Chiral Rabi model with a cross-Kerr term: bounds on ⟨a†a⟩

A doublet (σz = ±1, σ₊ = σ₋† = |↑⟩⟨↓|) couples to untruncated oscillators a and b. In units of a's quantum,
H = a†a + b†b + 0.1a†a b†b + 0.8(aσ₊ + a†σ₋) + 0.8(b†σ₊ + bσ₋).
Enclose ⟨a†a⟩ in the lowest of the states that H connects to |0,0,↓⟩ (no quanta in a, none in b).

Bounds are rounded outwards (lower ones down, upper ones up), and pivots are rounded down. Widths come from the printed numbers.

aσ₊ annihilates |0,0,↓⟩, and b†σ₊ and a†σ₋ alternately generate |0,0,↓⟩, |0,1,↑⟩, |1,1,↓⟩, |1,2,↑⟩, |2,2,↓⟩, …. In this chain d(n) = ⟨n|H|n⟩ and β(n) = ⟨n−1|H|n⟩², counting sites from 0.
|j,j,↓⟩: d(2j) = j + j + 0.1j² = 0.1j² + 2j, β(2j) = 0.64j.
|j,j+1,↑⟩: d(2j+1) = j + (j+1) + 0.1j(j+1) = 0.1j² + 2.1j + 1, β(2j+1) = 0.64(j+1).
Thus d = 0, 1, 2.1, 3.2, 4.4, 5.6, 6.9, 8.2, … and β = 0, 0.64, 0.64, 1.28, 1.28, 1.92, 1.92, 2.56, ….

The lowest state is a trial state for H + εa†a, whose lowest level therefore obeys E(ε) ≤ E(0) + ε⟨a†a⟩. So E(0) is needed from above, and E(±ε) from below. The state ψ = (100, −65, 23, −8, 2) has Σψ² = 14822 and Σdψ² = 4225 + 1110.9 + 204.8 + 17.6 = 5558.3, and the links subtract 2(6500√0.64 + 1495√0.64 + 184√1.28 + 16√1.28) ≥ 13244.5, so ⟨H⟩ ≤ (5558.3 − 13244.5)/14822 ≤ −0.5185. Its own value of a†a, (529 + 64 + 8)/14822 ≈ 0.0405, is no bound.

For ε = 0.05, d(2j) = 0.1j² + 2.05j and d(2j+1) = 0.1j² + 2.15j + 1. For any weight q > 0, a link can lower the energy by at most qψ(n)² + (β/q)ψ(n−1)², by a completed square. So H ≥ diag R, with R(n) = d(n) − q(n) − β(n+1)/q(n+1) and q(0) = 0. The weights q(2j) = 1.6j and q(2j+1) = 1.6(j+1) give
R(2j) = 0.1j² + 2.05j − 1.6j − 0.4 = 0.1j² + 0.45j − 0.4,
R(2j+1) = 0.1j² + 2.15j + 1 − 1.6(j+1) − 0.4 = 0.1j² + 0.55j − 1.
Beyond site 4, R(n) ≥ R(5) = 0.5 ≥ x = −0.5169, so there the pivots of H − x, eliminated inwards by p(n) = d(n) − x − β(n+1)/p(n+1), are at least q(n). From q(5) = 4.8, rounding down:
p(4): 5.0169 − 1.92/4.8 → 4.6169
p(3): 3.7669 − 1.28/4.6169 → 3.4896
p(2): 2.6669 − 1.28/3.4896 → 2.3
p(1): 1.5169 − 0.64/2.3 → 1.2386
p(0): 0.5169 − 0.64/1.2386 → 0.0001
All are positive, so E(0.05) ≥ −0.5169.

For ε = −0.05, d(2j) = 0.1j² + 1.95j and d(2j+1) = 0.1j² + 2.05j + 1. The same q gives R(2j) = 0.1j² + 0.35j − 0.4 and R(2j+1) = 0.1j² + 0.45j − 1. Beyond site 4, R(n) ≥ R(5) = 0.3 ≥ x = −0.5209, and from q(5) = 4.8:
p(4): 4.8209 − 1.92/4.8 → 4.4209
p(3): 3.6709 − 1.28/4.4209 → 3.3813
p(2): 2.5709 − 1.28/3.3813 → 2.1923
p(1): 1.5209 − 0.64/2.1923 → 1.2289
p(0): 0.5209 − 0.64/1.2289 → 0.0001
So E(−0.05) ≥ −0.5209.

Hence ⟨a†a⟩ ≥ (−0.5169 + 0.5185)/0.05 = 0.032 and ⟨a†a⟩ ≤ (−0.5185 + 0.5209)/0.05 = 0.048. With more digits in the energies, and ⟨a†a⟩ ≈ 0.0404 as the scale:
last site kept | ε | lower | upper | width/⟨a†a⟩
2 | ±0.1 | −0.09 | 0.17 | 6.4
2 | ±0.01 | −1.22 | 1.29 | 62
2 | ±0.001 | −12.5 | 12.6 | 621
4 | ±0.1 | 0.0374 | 0.0437 | 0.16
4 | ±0.01 | 0.031 | 0.050 | 0.47
4 | ±0.001 | −0.05 | 0.13 | 4.5
8 | ±0.1 | 0.0383 | 0.0428 | 0.11
8 | ±0.01 | 0.04019 | 0.04065 | 0.011
8 | ±0.001 | 0.040398 | 0.040444 | 0.0011

The curvature −E″(0) ≈ 0.045 adds about 0.045|ε| to the width at small ε, while errors in the energies are divided by |ε|. From the row with last site 8 and ε = ±0.001, 0.040398 ≤ ⟨a†a⟩ ≤ 0.040444.